Stretching zero-point energy of N-bromodimethylamine

Consider the 9 bonds of N-bromodimethylamine (SMILES CN(C)Br), leaving out all other motion: 1 is N–Br (1.938 Å, a = 1.73 Å⁻¹); 2 and 3 are C–N (1.455 Å, a = 1.9 Å⁻¹); 4 and 5 are C–H (1.099 Å, a = 1.93 Å⁻¹); 6 and 7 are C–H (1.110 Å, a = 1.98 Å⁻¹); 8 and 9 are C–H (1.104 Å, a = 1.94 Å⁻¹). With Δrᵢ a bond's extension and aᵢ its Morse parameter, let xᵢ = aᵢΔrᵢ ∈ ℝ, pᵢ = −i∂/∂xᵢ and yᵢ = 1 − exp(−xᵢ). Wilson's kinetic matrix and B3LYP/def2-SVP force constants, rounded and without couplings under 0.4%, give symmetric matrices g and f. In cm⁻¹, H = p·gp + y·fy, with

p·gp = 4.24p₁² + 9.42(p₂² + p₃²) + 67.5(p₄² + p₅²) + 71.1(p₆² + p₇²) + 68.2(p₈² + p₉²) − 2.6(p₁p₂ + p₁p₃) − 3.4(p₂p₃ + p₆p₈ + p₇p₉) − 3.5(p₂p₄ + p₃p₅ + p₄p₆ + p₅p₇) − 4.3(p₂p₆ + p₃p₇) − 3(p₂p₈ + p₃p₉) − 3.3(p₄p₈ + p₅p₉),
y·fy = 19500y₁² + 35400(y₂² + y₃²) + 36400(y₄² + y₅²) + 31700(y₆² + y₇²) + 34800(y₈² + y₉²) + 3200(y₁y₂ + y₁y₃) + 310(y₁y₆ + y₁y₇) − 270(y₁y₈ + y₁y₉) + 1400y₂y₃ + 1600(y₂y₄ + y₃y₅) + 3300(y₂y₆ + y₃y₇) + 1900(y₂y₈ + y₃y₉) + 450(y₄y₆ + y₅y₇) + 440(y₆y₈ + y₇y₉).

Bound its lowest eigenvalue E. All claims are about this model, not about experiment.

Bounds, including any figure marked "at least", are rounded outwards (lower ones down, upper ones up); within lower bounds, ε and d·η/2 are rounded up, and the bonds' energies down. The percentages below come from the printed numbers.

Uncoupled, each bond would be a Morse oscillator with energy √(gᵢᵢfᵢᵢ) − gᵢᵢ/4, in all 286.481 + 2·575.112 + 2·1550.607 + 2·1483.514 + 2·1523.521 = 10551.989. Since |2gᵢⱼpᵢpⱼ| ≤ ε(gᵢᵢpᵢ² + gⱼⱼpⱼ²) for ε = |gᵢⱼ|/√(gᵢᵢgⱼⱼ), and likewise for f, paying for the cross terms leaves the shares (0.588, 0.399, 0.399, 0.879, 0.879, 0.865, 0.865, 0.89, 0.89) of the gᵢᵢ and (0.852, 0.818, 0.818, 0.97, 0.97, 0.929, 0.929, 0.959, 0.959) of the fᵢᵢ. So E ≥ 202.89 + 2·328.96 + 2·1432.54 + 2·1330.42 + 2·1408.09 = 9202.91, and with one quantum in bond 1 the next level is at least 9604.97.

Completing a square with any vector field F(x) gives p·gp ≥ div F − F·g⁻¹F. Take F = N(y − η) for a matrix N with diagonal d, so that div F = Σdᵢ(1 − yᵢ), and put η = f⁻¹d/2. What remains is a quadratic form, and

E ≥ tr N − d·η/2 whenever f − Nᵀg⁻¹N ⪰ 0.

For N = diag(198.7, 415.6, 415.6, 1496.9, 1496.9, 1439.5, 1439.5, 1477.8, 1477.8) that matrix has the pivots 9090, 14300, 12700, 2750, 2730, 1840, 1790, 955, 2.62, and E ≥ 9858.3 − 95.40. The choice N = √(gf) makes the matrix vanish. Its trace is half the sum of the harmonic frequencies 540.7, 1047.7, 1233.7, 2977.8, 2977.8, 3078.5, 3078.6, 3155.4, 3155.4, which before their rounding is at least 10622.85. It has d = (277.18, 566.48, 566.48, 1566.66, 1566.66, 1499.87, 1499.87, 1539.82, 1539.82) and η = (0.00615, 0.00547, 0.00547, 0.0213, 0.0213, 0.0230, 0.0230, 0.0219, 0.0219), whose unrounded values give d·η/2 ≤ 105.47.

From above, take the product of exp(−bᵢ(1 − mᵢ)xᵢ + bᵢyᵢ), with b = (67.82, 61.3, 61.3, 23.22, 23.22, 21.12, 21.12, 22.59, 22.59) and means ⟨y⟩ = m = (0.00639, 0.00561, 0.00561, 0.0213, 0.0213, 0.0231, 0.0231, 0.0219, 0.0219). Its energy is 5224.87 (kinetic) + 5224.36 (variances) + 106.15 (m·fm). Ritz's method multiplies it by polynomials in y. Each distance below is to the best opposite bound, 10517.38 or 10517.53, relative to the anharmonic correction 105.47.

method | bound | distance | time
N diagonal | ≥ 9762.90 | 715% | 30 ms
N on bonds that meet (39 entries) | ≥ 10505.0 | 12% | 90 ms
N full (81 entries) | ≥ 10517.38 | 0.14% | 30 ms
degree 0 (1 function) | ≤ 10555.4 | 36% | 60 ms
degree 2 (55 functions) | ≤ 10519.1 | 1.6% | 70 ms
degree 4 (715 functions) | ≤ 10517.59 | 0.20% | 100 ms
degree 6 (5005 functions) | ≤ 10517.53 | 0.14% | 400 ms

Temple's inequality cannot start, since 9604.97 is 913 below the trial energy. So 10517.38 ≤ E ≤ 10517.53 for N-bromodimethylamine, and the uncoupled value is too high by at least 34.

Forcing some entries of N to zero, and maximizing its trace again, shows what the 5 kinds of pair with the largest |NᵢⱼNⱼᵢ| are worth; the loss is the fall in the lower bound. Couplings are relative to the geometric mean of the diagonal, and the correlation of the y's is the Ritz state's.

pairs | bonds | in g | in f | correlation | loss
(2,3) | C–N, C–N | −0.180 | 0.020 | −0.100 | 94
(1,2) (1,3) | N–Br, C–N | −0.206 | 0.061 | −0.133 | 95
(2,6) (3,7) | C–N, C–H | −0.083 | 0.049 | −0.059 | 52
(4,8) (5,9) | C–H, C–H | −0.024 | 0 | −0.012 | 76
(4,6) (5,7) | C–H, C–H | −0.025 | 0.007 | −0.015 | 58

For other masses, recalculate the full N, and the Ritz value at degree 6 with b and m adapted to the new g. A deuteron on bond 4 makes g₄₄ = 36.37 and 10106.89 ≤ E ≤ 10107.05. A deuteron on bond 6 makes g₆₆ = 38.34 and 10124.66 ≤ E ≤ 10124.82. A deuteron on bond 8 makes g₈₈ = 36.75 and 10114.40 ≤ E ≤ 10114.56. In this model deuterium therefore prefers bond 4 (C–H), by at least 7.3 cm⁻¹.

Gaps and ratios use the printed bounds unless stated. Intermediate decimals and uncertified values are each rounded from full precision. The final lower bound is that of the full N, kept to eight decimals.